Two electrons on a ring, between two solvable couplings

Two spin-polarized electrons on a ring have H = ½(p₁² + p₂²) + V, with V = 6/r along the chord r, for unit radius. For a radius of 6 bohr the energy is E/36 hartree. E is the lowest level with total angular momentum 0.

Bounds are rounded outwards (lower ones down, upper ones up), and λ's fraction of the way between the solvable couplings is rounded down. Relative errors come from the printed numbers.

Write the state as f(r) times the free state with momenta −1 and 1. On f, H = 1 + K + V, and means ⟨…⟩ have the weight r²(4 − r²)^(1/2) on [0, 2]. Here Krᵏ = ¼k(k + 4) rᵏ − k(k + 1) rᵏ⁻². With V = λ/r and ε = E − 1, f = Σcₖrᵏ needs k(k + 1)cₖ = λcₖ₋₁ + [¼(k − 2)(k + 2) − ε]cₖ₋₂, with c₀ = 1.

To end at degree 2 the series needs ε = 3, and then c₁ = (1/2)λ, c₂ = −1/2 + (1/12)λ² and c₃ = −(11/96)λ + (1/144)λ³. The largest zero of c₃, λ² = 33/2, λ ≈ 4.06202, gives the nodeless ground state f ≈ 1 + 2.031r + 0.8750r².

To end at degree 3 the series needs ε = 21/4, and then c₁ = (1/2)λ, c₂ = −7/8 + (1/12)λ², c₃ = −(23/96)λ + (1/144)λ³ and c₄ = 63/640 − (41/1920)λ² + (1/2880)λ⁴. The largest zero of c₄, λ² = 123/4 + √(10593/16), λ ≈ 7.51536, gives likewise f ≈ 1 + 3.758r + 3.832r² + 1.147r³.

ε(λ) is concave, being a minimum of linear functions, and λ = 6 lies at least 0.56119 of the way from 4.06202 to 7.51536, so ε ≥ 3 + 0.56119 × 9/4 ≥ 4.262. The two exact states, used as trial states, give the tangents 3 + 1.93798 × 0.67541 ≤ 4.309 and 21/4 − 1.51536 × 0.63320 ≤ 4.291, whose slopes are their means of 1/r.

At λ = 6 itself, take ε = 4.13, the best from a scan, and stop at degree 3, working with exact coefficients and rounding only for display:
f ≈ 1 + 3r + 2.3117r² + 0.43583r³
(K + V − 4.13)f ≈ 0.002817r² + 0.4881r³.
Both are positive, so Barta gives ε ≥ 4.13.
With 5.44 and degree 2:
f ≈ 1 + 3r + (157/75)r²
(K + V − 5.44)f ≈ −0.01000r − 5.108r².
Their signs differ everywhere, so the mean energy is lower and ε ≤ 5.44.

⟨Krᵏ⟩ = 0 and ⟨r⟩ = μ = (64/15)/π ≈ 1.358122 give ⟨r²⟩ = 2, ⟨r³⟩ = (16/7)μ, ⟨r⁴⟩ = 5, ⟨r⁵⟩ = (128/21)μ and ⟨r⁶⟩ = 14. So Barta's unrounded f has ⟨f²⟩ ≈ 141.29, mean 4.13 + 0.15026618 and variance 0.0011911. The series ends at degree 4 with one change of sign at λ ≈ 5.332, where the second level is therefore at least 8, and it rises with λ, so Temple subtracts 0.0011911/(8 − 4.28026618).

Against the estimate ε ≈ 4.27998851 from 14 powers:
method | ε | relative error
chord | ≥ 4.262 | 0.42%
series of degree 3 | ≥ 4.13 | 3.5%
Temple | ≥ 4.279945 | 0.0010%
better tangent | ≤ 4.291 | 0.26%
series of degree 2 | ≤ 5.44 | 27%
mean of Barta's f | ≤ 4.28027 | 0.0066%
Hence 5.279945 ≤ E ≤ 5.28027.